Adding strictly correlated electrons to 6 sites of a simple cubic lattice

A finite lattice model has any number of electrons, at most one per site. The sites are A (0,0,0), B (1,0,0), C (5,0,0), D (5,0,1), E (4,0,2), F (5,0,2). The softened Coulomb pair energy 120/√(r² + 1) is rounded to w = 85, 69, 54, 49, 32, 29, 28, 26, 24, 23, 22 at squared distances r² = 1, 2, 4, 5, 13, 16, 17, 20, 25, 26, 29. For 0 ≤ x ≤ 0.95 the mean occupations are ρ = A x, B 0.05 + x, C 0.4, D 0.55, E 0.75, F 0.85. A plan is a mixture of configurations (lists of occupied sites) with these means, and V(x) is the least mean repulsion of any plan.

The pair energies are
   B  C  D  E  F
A 85 24 23 26 22
B    29 28 32 26
C       85 49 54
D          69 85
E             85

Lower bounds. For a potential u on the sites, let c be the least of repulsion minus summed u over the 64 configurations. Averaging over a plan gives V(x) ≥ c + Σ u_i ρ_i(x), a line of slope u_A + u_B. Each u below is optimal at the stated x, and a configuration that attains c is in brackets.
1. At x = 0, u = (45, 54, 103, 154, 154, 170) has c = 130 − 369 = −239 (ADF) and Σuρ = 388.6 + 99x, so V ≥ 149.6 + 99x.
2. At x = 0.95, u = (157, 172, 156, 205, 212, 218) has c = 432 − 915 = −483 (ABCEF) and Σuρ = 528.05 + 329x, so V ≥ 45.05 + 329x.
3. Lines 1 and 2 cross at x ≈ 0.45, where u = (72, 87, 132, 182, 186, 196) has c = 260 − 586 = −326 (ACEF) and Σuρ = 463.35 + 159x, so V ≥ 137.35 + 159x.
4. Lines 1 and 3 cross at x ≈ 0.20, where u = (71, 81, 126, 177, 181, 192) has c = 310 − 621 = −311 (ADEF) and Σuρ = 450.75 + 152x, so V ≥ 139.75 + 152x.
5. Lines 2 and 3 cross at x ≈ 0.54, where u = (130, 145, 132, 182, 186, 196) has c = 269 − 653 = −384 (ABDF) and Σuρ = 466.25 + 275x, so V ≥ 82.25 + 275x.
6. Lines 1 and 4 cross at x ≈ 0.19, where u = (49, 58, 104, 155, 158, 170) has c = 118 − 362 = −244 (ADE) and Σuρ = 392.75 + 107x, so V ≥ 148.75 + 107x.
7. Lines 3 and 4 cross at x ≈ 0.34, where u = (72, 83, 128, 178, 182, 192) has c = 260 − 574 = −314 (ACEF) and Σuρ = 452.95 + 155x, so V ≥ 138.95 + 155x.
8. Lines 2 and 5 cross at x ≈ 0.69, where u = (134, 149, 133, 183, 190, 196) has c = 263 − 656 = −393 (ABDE) and Σuρ = 470.4 + 283x, so V ≥ 77.4 + 283x.
9. Lines 1 and 6 cross at x ≈ 0.11, where u = (48, 57, 103, 154, 157, 170) has c = 130 − 372 = −242 (ADF) and Σuρ = 391 + 105x, so V ≥ 149 + 105x.
10. Lines 4 and 7 cross at x ≈ 0.27, where u = (71, 82, 127, 178, 182, 192) has c = 310 − 623 = −313 (ADEF) and Σuρ = 452.5 + 153x, so V ≥ 139.5 + 153x.
11. Lines 5 and 8 cross at x ≈ 0.61, where u = (133, 148, 132, 182, 189, 196) has c = 269 − 659 = −390 (ABDF) and Σuρ = 468.65 + 281x, so V ≥ 78.65 + 281x.
12. Lines 2 and 8 cross at x ≈ 0.70, where u = (156, 171, 155, 205, 212, 218) has c = 481 − 962 = −481 (ABDEF) and Σuρ = 527.6 + 327x, so V ≥ 46.6 + 327x.

Upper bounds. At both ends, and wherever the highest line changes, a plan attains it:
x = 0: 0.4 CEF + 0.2 DF + 0.15 DE + 0.15 DEF + 0.05 BDF + 0.05 EF costs 0.4·188 + 0.2·85 + 0.15·69 + 0.15·239 + 0.05·139 + 0.05·85 = 149.6.
Lines 1 and 9, x = 0.6/6 = 0.1: 0.4 CEF + 0.15 BDF + 0.15 DE + 0.15 DEF + 0.1 ADF + 0.05 EF costs 0.4·188 + 0.15·139 + 0.15·69 + 0.15·239 + 0.1·130 + 0.05·85 = 159.5.
Lines 9 and 6, x = 0.25/2 = 0.125: 0.4 CEF + 0.175 BDF + 0.15 DE + 0.15 DEF + 0.075 ADF + 0.05 AEF costs 0.4·188 + 0.175·139 + 0.15·69 + 0.15·239 + 0.075·130 + 0.05·133 = 162.125.
Lines 6 and 4, x = 9/45 = 0.2: 0.4 CEF + 0.25 BDF + 0.15 ADE + 0.15 DEF + 0.05 AEF costs 0.4·188 + 0.25·139 + 0.15·118 + 0.15·239 + 0.05·133 = 170.15.
Lines 4 and 10, x = 0.25: 0.4 CEF + 0.25 BDF + 0.15 ADE + 0.1 ADEF + 0.05 BEF + 0.05 DEF costs 0.4·188 + 0.25·139 + 0.15·118 + 0.1·310 + 0.05·143 + 0.05·239 = 177.75.
Lines 10 and 7, x = 0.55/2 = 0.275: 0.4 CEF + 0.25 BDF + 0.15 ADEF + 0.125 ADE + 0.05 BEF + 0.025 BDE costs 0.4·188 + 0.25·139 + 0.15·310 + 0.125·118 + 0.05·143 + 0.025·129 = 181.575.
Lines 7 and 3, x = 1.6/4 = 0.4: 0.25 ACEF + 0.25 BDF + 0.15 ADEF + 0.15 BDE + 0.15 CEF + 0.05 BEF costs 0.25·260 + 0.25·139 + 0.15·310 + 0.15·129 + 0.15·188 + 0.05·143 = 200.95.
Lines 3 and 5, x = 55.1/116 = 0.475: 0.4 ACEF + 0.25 BDF + 0.15 BDE + 0.075 ADEF + 0.075 BDEF + 0.05 BEF costs 0.4·260 + 0.25·139 + 0.15·129 + 0.075·310 + 0.075·325 + 0.05·143 = 212.875.
Lines 5 and 11, x = 3.6/6 = 0.6: 0.35 ACEF + 0.25 ABDF + 0.15 BDE + 0.15 BDEF + 0.05 BCEF + 0.05 BEF costs 0.35·260 + 0.25·269 + 0.15·129 + 0.15·325 + 0.05·275 + 0.05·143 = 247.25.
Lines 11 and 8, x = 1.25/2 = 0.625: 0.325 ACEF + 0.25 ABDF + 0.15 BDE + 0.15 BDEF + 0.075 BCEF + 0.05 ABEF costs 0.325·260 + 0.25·269 + 0.15·129 + 0.15·325 + 0.075·275 + 0.05·276 = 254.275.
Lines 8 and 12, x = 30.8/44 = 0.7: 0.25 ABDF + 0.25 ACEF + 0.15 ABDE + 0.15 BCEF + 0.15 BDEF + 0.05 ABEF costs 0.25·269 + 0.25·260 + 0.15·263 + 0.15·275 + 0.15·325 + 0.05·276 = 275.5.
Lines 12 and 2, x = 1.55/2 = 0.775: 0.25 ABDF + 0.225 BCEF + 0.175 ACEF + 0.15 ABDE + 0.15 ABDEF + 0.05 ABEF costs 0.25·269 + 0.225·275 + 0.175·260 + 0.15·263 + 0.15·481 + 0.05·276 = 300.025.
x = 0.95: 0.35 ABCEF + 0.25 ABDF + 0.15 ABDE + 0.15 ABDEF + 0.05 ABEF + 0.05 BCEF costs 0.35·432 + 0.25·269 + 0.15·263 + 0.15·481 + 0.05·276 + 0.05·275 = 357.6.
Mixing neighbouring plans attains it in between, so V is exact throughout. Its greatest sag below its end-to-end chord is 40.73, and relative to that the largest gap was 37% with 2 lines, 19% with 3 or 4, 1.6% with 5 to 7 and 0.35% with 8 to 11.

At a kink two potentials are optimal, so their difference stops a combination of counts n from fluctuating:
x | slope | in every optimal plan
0.1 | 99 → 105 | n(ABE) = 1
0.125 | 105 → 107 | n(ABCDE) = 2
0.2 | 107 → 152 | 23n(BE) + 22n(ACDF) = 67
0.25 | 152 → 153 | n(BCDE) = 2
0.275 | 153 → 155 | n(ABC) = 1
0.4 | 155 → 159 | n(BCDEF) = 3
0.475 | 159 → 275 | n(AB) = 1
0.6 | 275 → 281 | n(ABE) = 2
0.625 | 281 → 283 | n(ABCDE) = 3
0.7 | 283 → 327 | n(ABCDEF) = 4
0.775 | 327 → 329 | n(ABC) = 2
For any bias b between 159 and 275, V(x) − bx is least at x = 0.475. Of the slope's overall rise of 230, the kinks where the total number is sharp carry 45 at x = 0.2 (three electrons) and 44 at x = 0.7 (four electrons).